Magnetization steps of spins 3/2 on a triply bridged pair of tetrahedra

All 8 sites have spin s = 3/2. H = Σ J Sᵢ·Sⱼ over 15 bonds:
J = 2 on 1–2, 1–3, 1–4, 2–3, 2–4, 3–4, 5–6, 5–7, 5–8, 6–7, 6–8, 7–8
J = 1 on 2–7, 3–6, 4–5
Bound the lowest energy E(S) of each total spin. With M the total Sᶻ, which M are provably the ground state's in H − hM?

Bounds on E(S) are rounded outwards (lower ones down, upper ones up). Gaps, steps and percentages come from the printed numbers.

The polarized state has E(12) = 12×4.5 + 3×2.25 = 60.75. A magnon Σ uᵢS⁻ᵢ lowers this by ε if εuᵢ = Σⱼ J sⱼ(uᵢ − uⱼ). Here Σⱼ J sⱼ is 9 on {1,8} and 10.5 on {2…7}, which leads to ε(ε − 12)³(ε − 15)²(ε² − 15ε + 27) = 0. The largest ε is 15 (2-fold). With each spin split into 2s spins 1/2, magnons are bosons whose hard cores and SᶻSᶻ repulsion (J > 0) only raise the energy, so E(12 − k) ≥ 60.75 − 15k, and ε is the saturation field. A mode with this ε has u = 1 on {2,6} and −1 on {3,7}, and 0 elsewhere.

For S = 3, split H − 4M into solvable pieces, whose minima add up to a lower bound. S(A) sums the spins on the sites A, and a ⊗ b → c gives the sizes of two spins and of their sum. M′ is a piece's own M:
  S₂·S₇ is least at 3/2 ⊗ 3/2 → 0: −3.75; likewise S₃·S₆ and S₄·S₅
  S(1,2,3,4)² − 4M′ is least at spin 1: 2 − 4×1 = −2; likewise S(5,6,7,8)²
The pieces' fields total 4 on every site. Subtract the squares' s(s+1) terms, 30. The sum is −3×3.75 − 2×2 − 30 = −45.25, so at M = S, E(S) ≥ −45.25 + 4S.

A moment bound minimizes ⟨H⟩ requiring only ⟨O†O⟩ ≥ 0 for spin polynomials O of a given degree (at degree 3, scalars and vectors on connected sites), and that S² acts as S(S+1) in the moments used. From degree 2 it also uses two facts about a sector's lowest state: ⟨[H, Sᵢ·Sⱼ×Sₖ]⟩ = 0, and ⟨[O, [H, O]]⟩ ≥ 0 for O = Σ c Sᵢ·Sⱼ. At S = 3 the sizes are 6 (<0.1 s), 59 (<0.1 s) and 305 (0.3 s) moments. Certified bounds on E(S), with the pieces retuned for each S:
S | multiplets | magnons ≥ | pieces ≥ | degree 1 ≥ | degree 2 ≥ | degree 3 ≥ | trial ≤
11 | 7 | 45.75 | 45.75 | 34.41 | 45.37 | 45.74 | 45.75
10 | 28 | 30.75 | 30.75 | 21.04 | 31.36 | 31.79 | 31.94
9 | 84 | 15.75 | 17.75 | 9.00 | 18.68 | 19.18 | 19.36
8 | 202 | 0.75 | 5.75 | −1.71 | 7.32 | 7.87 | 8.15
7 | 406 | −14.25 | −4.25 | −11.08 | −2.72 | −2.14 | −1.81
6 | 700 | −29.25 | −14.25 | −19.12 | −11.43 | −10.84 | −10.54
5 | 1044 | −44.25 | −21.25 | −25.83 | −18.81 | −18.24 | −17.86
4 | 1351 | −59.25 | −28.25 | −31.20 | −24.83 | −24.28 | −23.94
3 | 1505 | −74.25 | −33.25 | −35.26 | −29.48 | −28.91 | −28.65
2 | 1400 | −89.25 | −37.25 | −38.26 | −32.76 | −32.22 | −31.94
1 | 1000 | −104.25 | −39.25 | −40.26 | −34.83 | −34.36 | −34.12
0 | 364 | −119.25 | −41.25 | −41.26 | −35.82 | −35.36 | −35.19

Relative to the spectrum's width, about 60.75 + 35.19 = 95.94, the worst gaps to the trial energies are 88% for magnons (at S = 0), 6.3% for pieces (at S = 0), 12% for degree 1 (at S = 11), 0.99% for degree 2 (at S = 5) and 0.40% for degree 3 (at S = 5).

M = S is lowest wherever its trial energy − hS is below the lower bound − hS′ of every other spin S′. That proves these steps below saturation:
  M = 0 between h = 0 and −34.36 + 35.19 = 0.83
  M = 1 between h = −34.12 + 35.36 = 1.24 and −32.22 + 34.12 = 1.9
  M = 2 between h = −31.94 + 34.36 = 2.42 and −28.91 + 31.94 = 3.03
  M = 3 between h = −28.65 + 32.22 = 3.57 and −24.28 + 28.65 = 4.37
  M = 4 between h = −23.94 + 28.91 = 4.97 and −18.24 + 23.94 = 5.7
  M = 5 between h = −17.86 + 24.28 = 6.42 and −10.84 + 17.86 = 7.02
  M = 6 between h = −10.54 + 18.24 = 7.7 and −2.14 + 10.54 = 8.4
  M = 7 between h = −1.81 + 10.84 = 9.03 and 7.87 + 1.81 = 9.68
  M = 8 between h = 8.15 + 2.14 = 10.29 and 19.18 − 8.15 = 11.03
  M = 9 between h = 19.36 − 7.87 = 11.49 and 31.79 − 19.36 = 12.43
  M = 10 between h = 31.94 − 19.18 = 12.76 and 45.75 − 31.94 = 13.81
  M = 11 between h = 45.75 − 31.79 = 13.96 and 60.75 − 45.75 = 15
The widest of these, at 5/6 of the full M, spans 7.0% of the saturation field.